Gap at charge neutrality of a Dirac cone in a rectangular superlattice with plane group p2mm

In the infinite plane, H = σ·p + U + mσz with p = −i∇ and

U = −0.2 C₁ − 0.2 C₂
m = 0.2
C₁ = cos y
C₂ = cos x cos y

The coordinates are the phases of the reciprocal basis vectors b₁ and b₂, the second anticlockwise of the first, and energies are in units of ħ|b₁| times the cone's velocity. Reciprocal vectors G = (h, j) have integer entries, and |G|² = h² + 0.5j². Number the bands in order as …, −1, 1, …, continuing from the bare cones. Bound Δ = min E₁(k) − max E₋₁(k).

Bounds, including those on ‖W‖ and |k| below, are rounded outwards (lower ones down, upper ones up). Percentages and bounds on Δ come from the printed numbers.

Term-by-term estimates bound the two entries of W = U + mσz: −0.2 ≤ 0.2 − 0.2 C₁ − 0.2 C₂ ≤ 0.6 and −0.6 ≤ −0.2 − 0.2 C₁ − 0.2 C₂ ≤ 0.2. So ‖W‖ ≤ 0.6.

H has no lowest level, so a truncated matrix A gives no bound by itself. In the window |E| < 0.61, and for |k| ≤ 0.613, an omitted wave keeps a margin d = |G| − 0.613 − 0.6 − 0.61. If every d is positive, the omitted block of H − E has an inverse between ±1/d, even while W is being switched on. So by the Schur complement, with N states kept, bands −1 and 1 lie between levels N/2 and N/2 + 1 of A − R and the same levels of A + R, where R = Σ W|p⟩⟨p|W/d over the omitted states. A bound counts only if it falls inside the window. Where a coarse search puts the edges:

states | least d | E₋₁ at Γ, in A | certified | E₁ at Γ, in A | certified
22 | (√3 − 0.613) − 1.21 ≈ −0.09 | −0.1816 | no bound | 0.1816 | no bound
46 | (√5.5 − 0.613) − 1.21 ≈ 0.52 | −0.18136 | [−0.18141, −0.18131] | 0.18136 | [0.18131, 0.18141]

In A, E₋₁ is too low with 22 states, and E₁ is too high with 22 states. The lattice's symmetries, with the spin turned to match and time reversed for each reflection, leave 1/4 of the zone, a quadrilateral with corners Γ = (0, 0), Y = (0, 1/2), X = (1/2, 0) and S = (1/2, 1/2).

k | bare cones | E₋₁ | E₁
Γ | 0, 0 | [−0.182, −0.181] | [0.181, 0.182]
Y | −0.35, 0.35 | [−0.349, −0.348] | [0.348, 0.349]
X | −0.50, 0.50 | [−0.481, −0.479] | [0.479, 0.481]
S | −0.61, 0.61 | [−0.526, −0.522] | [0.522, 0.526]

A is affine in k. On a triangle, the top Ritz value of A + R in the centre's states up to band −1 is convex, and so greatest at a corner. Six triangles give E₋₁ ≤ −0.133:

corners | top Ritz value there
Γ, (0, 1/4), (1/4, 1/4) | −0.143, −0.228, −0.300
Γ, (1/4, 0), (1/4, 1/4) | −0.133, −0.277, −0.313
(0, 1/4), Y, (1/4, 1/4) | −0.237, −0.333, −0.289
(1/4, 0), X, (1/4, 1/4) | −0.285, −0.469, −0.308
(1/4, 1/4), Y, S | −0.324, −0.284, −0.486
(1/4, 1/4), X, S | −0.320, −0.450, −0.503

For E₁, add to A − R a large multiple of the projector on the centre's states up to band −1. By its rank, the least eigenvalue is still at most the level that bounds E₁. That is concave, and so least at a corner. Six triangles give E₁ ≥ 0.132:

corners | least eigenvalue there
Γ, (0, 1/4), (1/4, 1/4) | 0.143, 0.228, 0.299
Γ, (1/4, 0), (1/4, 1/4) | 0.132, 0.277, 0.313
(0, 1/4), Y, (1/4, 1/4) | 0.237, 0.333, 0.288
(1/4, 0), X, (1/4, 1/4) | 0.285, 0.469, 0.308
(1/4, 1/4), Y, S | 0.323, 0.283, 0.485
(1/4, 1/4), X, S | 0.320, 0.449, 0.502

Conversely, E₋₁ ≥ −0.18141 at Γ and E₁ ≤ 0.18141 there too, so Δ ≤ 0.36282. The slack is the distance to that, as a share of its size. Now bisect the worst cell repeatedly, each half keeping its parent's bound if that is better.

triangles | max E₋₁ ≤ | min E₁ ≥ | Δ ≥ | slack | time
6 + 6 | −0.133 | 0.132 | 0.265 | 27% | 65 ms
24 + 24 | −0.18115 | 0.18115 | 0.36230 | 0.14% | 0.3 s

So 0.36230 ≤ Δ ≤ 0.36282. Discarding the cells whose bounds rule them out puts the maximum within 0.016 of Γ and the minimum within 0.016 of Γ, up to symmetry.